Weighted clusters for the spin-1/2 J–Q model on the doubled hexagonal close-packed lattice, J = (1, 1, 1), Q = 2

Spins 1/2 sit on the infinite doubled hexagonal close-packed lattice (two copies, or layers, joined site by site). Its 3D cell has four sites (A1 to A4), and A1(1,0,0) is A1 shifted by (1,0,0) cells. Each cell's 26 bonds form three symmetry classes:
class 1, J₁ = 1: A1–A1(1,0,0), A1–A1(0,1,0), A1–A1(1,1,0), A2–A2(1,0,0), A2–A2(0,1,0), A2–A2(1,1,0), A3–A3(1,0,0), A3–A3(0,1,0), A3–A3(1,1,0), A4–A4(1,0,0), A4–A4(0,1,0), A4–A4(1,1,0) (in a layer, making sheets)
class 2, J₂ = 1: A1–A3, A1–A3(−1,0,0), A1–A3(0,1,0), A1–A3(0,0,−1), A1–A3(−1,0,−1), A1–A3(0,1,−1), A2–A4, A2–A4(−1,0,0), A2–A4(0,1,0), A2–A4(0,0,−1), A2–A4(−1,0,−1), A2–A4(0,1,−1) (in a layer, making separate nets)
class 3, J₃ = 1: A1–A2, A3–A4 (rungs, making dimers)
H = Σ J Sᵢ·Sⱼ − Q Σ R counts each bond once, with Q = 2 and ħ = 1. Each cell has a term R on the rings A1–A1(0,1,0)–A2(0,1,0)–A2, A1–A1(1,0,0)–A2(1,0,0)–A2, A1–A1(1,1,0)–A2(1,1,0)–A2, A3–A3(0,1,0)–A4(0,1,0)–A4, A3–A3(1,0,0)–A4(1,0,0)–A4 and A3–A3(1,1,0)–A4(1,1,0)–A4. On a ring 1–2–3–4, R = Π₁₂Π₃₄ + Π₁₄Π₂₃, with the singlet projector Πᵢⱼ = 1/4 − Sᵢ·Sⱼ. Bound the ground-state energy per site, e.

Bounds are rounded outwards (lower ones down, upper ones up). Gaps and percentages come from the printed numbers.

Let c₁, c₂, c₃ be the means of ⟨S·S⟩ over each class and r that of ⟨R⟩ over the rings. Then e = 3c₁ + 3c₂ + 0.5 c₃ − 3r. One bond has S·S = −3/4, 1/4 at total spin 0, 1, with levels −0.75, 0.25. R lies between 0 and 3/2. Term by term, e ≥ −(13/2) × 0.75 − (3/2) × 3 = −9.3750.

Any state bounds e from above. These repeat a unit along the given cell vectors, perhaps with commuting or disjoint gates on top, so that interval arithmetic can evaluate them on the infinite lattice.
optimized unit | repeated by | e ≤
eight unentangled spins | (1,2,0) (1,0,0) (0,0,1) | −1.875 + 10⁻⁶
one 16-site cluster | (2,2,0) (1,0,1) (1,0,−1) | −4.2006
one 16-site cluster joined by four 4-site gates | (2,0,0) (1,2,0) (0,0,1) | −4.2006

For Anderson's cluster bound, spread one cell's total couplings, 12 for c₁, 12 for c₂, 2 for c₃ and −12 for r, over the matching terms in a cluster, to make an operator W. Averaged over its symmetry copies, ⟨W⟩ = 4e in the ground state, so e ≥ λ/4 for its lowest eigenvalue λ. The weights can be tuned, and other terms added with weights that cancel over equivalent places, since neither changes that average. These are six of 44 clusters tried with tuned weights, each the best trade-off of bound and simplicity in its size range, except IV, picked as a weaker contrast:
I, a class-1 bond with five of its 20 neighbours: A1, A1(1,0,0), A1(0,−1,0), A3, A3(0,0,−1), A2, A2(1,0,0)
II, a class-1 bond with six of its 20 neighbours and one further site: A1, A1(1,0,0), A1(0,−1,0), A1(1,1,0), A3, A3(0,0,−1), A2(1,1,0), A2, A2(1,0,0)
III, a square with six of its 36 neighbours: A1, A2, A2(1,0,0), A1(1,0,0), A1(0,−1,0), A2(0,−1,0), A3, A3(0,0,−1), A2(1,1,0), A1(1,1,0)
IV, a class-1 triangle with five of its 26 neighbours and two further sites: A1, A1(1,0,0), A1(0,−1,0), A3, A3(0,0,−1), A4, A4(0,0,−1), A2, A2(1,0,0), A2(0,−1,0)
V, a class-3 bond with ten of its 24 neighbours: A1, A2, A1(−1,−1,0), A1(0,−1,0), A2(−1,−1,0), A2(0,−1,0), A1(−1,0,0), A3(−1,0,0), A3(−1,0,−1), A3, A3(0,0,−1), A1(1,0,0)
VI, a class-1 triangle with eight of its 26 neighbours and five further sites: A1, A1(1,0,0), A1(0,−1,0), A3, A3(0,0,−1), A4, A4(0,0,−1), A2, A2(1,0,0), A2(0,−1,0), A1(1,1,0), A1(1,−1,0), A1(−1,−1,0), A2(1,1,0), A2(1,−1,0), A2(−1,−1,0)

The table has certified lower bounds on e, with the number of free weights in brackets. The gap is from a row's best bound to the best trial state's energy, relative to 3.8256, that state's depth below the infinite-temperature energy −0.375.
cluster | sites | bonds by class | equal weights | tuned weights | added pair terms | added four-site terms | gap | seconds
I | 7 | 4+6+2 | −6.0497 | −4.7880 (3) | −4.7878 (4) | −4.7865 (14) | 15% | 0.1
II | 9 | 8+6+3 | −5.1168 | −4.5437 (7) | −4.5426 (10) | −4.5413 (37) | 8.9% | 0.5
III | 10 | 10+6+4 | −4.6781 | −4.5432 (10) | −4.5419 (17) | −4.5413 (113) | 8.9% | 2
IV | 10 | 6+12+5 | −4.7878 | −4.7822 (1) | none free | none free | 15% | 0.7
V | 12 | 12+12+3 | −5.1801 | −4.4937 (10) | −4.4870 (15) | −4.4720 (134)* | 7.1% | 45
VI | 16 | 18+12+8 | −4.6149 | −4.4466 (4) | −4.4465 (5) | not run | 6.4% | 11
A * marks a search that stopped early. On VI, tuned weights close 41% of the gap from −4.6149 and added pair terms 0.024%. The 9 sites of II beat the 10 of IV by 0.2409.

Number the sites of VI from 1 to 16. Each row's terms share its weight evenly.
for | terms | equal weight | mean in a ground state of that W | tuned weight
c₁ | 1–2, 1–3, 2–3, 8–9, 8–10, 9–10 | 4 | −0.024 | 23.3
c₁ | 1–11, 1–13, 2–11, 2–12, 3–12, 3–13, 8–14, 8–16, 9–14, 9–15, 10–15, 10–16 | 8 | −0.134 | −11.3
c₂ | 1–4, 1–5, 2–4, 2–5, 3–4, 3–5, 6–8, 6–9, 6–10, 7–8, 7–9, 7–10 | 12 | −0.124 | 12
c₃ | 1–8, 2–9, 3–10 | 0.75 | −0.666 | 22.6
c₃ | 4–6, 5–7 | 0.5 | −0.607 | 0.7
c₃ | 11–14, 12–15, 13–16 | 0.75 | −0.701 | −21.3
r | 1–2–9–8, 3–1–8–10, 3–2–9–10 | −4 | 1.110 | 6.9
r | 1–11–14–8, 2–11–14–9, 3–12–15–10, 12–2–9–15, 13–1–8–16, 13–3–10–16 | −8 | 1.254 | −18.9
Equal weights let r be 1.110 on 1–2–9–8 but 1.254 on the equivalent 1–11–14–8. Tuning gives these two terms the weights 2.3 and −3.2, and both means become 1.239 in a mixture of the tuned W's lowest states. For total Sᶻ = 0, 1, 2, 3, 4, W's lowest levels are −17.7861, −17.6986, −17.4291, −17.0574, −16.7568, and no other sector goes below the least of them. With these rounded weights, interval Cholesky factorization proves W ≥ −17.7862, so e ≥ −4.4466.

The best lower bound is the table's entry for VI with added pair terms, whose certificate isn't printed. So −4.4465 ≤ e ≤ −4.2006, which is 2.3256 to 2.5715 below the unentangled state's −1.875.
uncertified mean | optimum of cluster VI | best trial state | difference × coefficient in e
c₁ | −0.0710 | −0.0213 | 0.1491
c₂ | −0.0545 | −0.0066 | 0.1437
c₃ | −0.7067 | −0.7398 | −0.0166
r | 1.2389 | 1.2490 | −0.0303
The last column adds up to 0.2459, which is cluster VI's gap.

Retuning cluster V, without added terms, at other values of Q gives these bounds, beside its uncertified means:
Q | e ≥ | c₁ | c₂ | c₃ | r
0.5 | −1.7883 | −0.13 | −0.10 | −0.58 | 1.08
1 | −2.6525 | −0.11 | −0.07 | −0.66 | 1.19
1.5 | −3.5640 | −0.09 | −0.06 | −0.68 | 1.23
2.5 | −5.4328 | −0.08 | −0.04 | −0.71 | 1.26
3 | −6.3772 | −0.08 | −0.04 | −0.71 | 1.26
4 | −8.2750 | −0.07 | −0.03 | −0.72 | 1.27
Used as a trial state at another Q, the original ground state has energy e + (−1.5 r)(Q − 2), which can't be below that row's bound. Since e ≤ −4.2006, Q = 4 gives r ≤ (−8.2750 + 4.2006)/(−3) ≤ 1.359 and Q = 0.5 gives r ≥ (−1.7883 + 4.2006)/2.25 ≥ 1.072.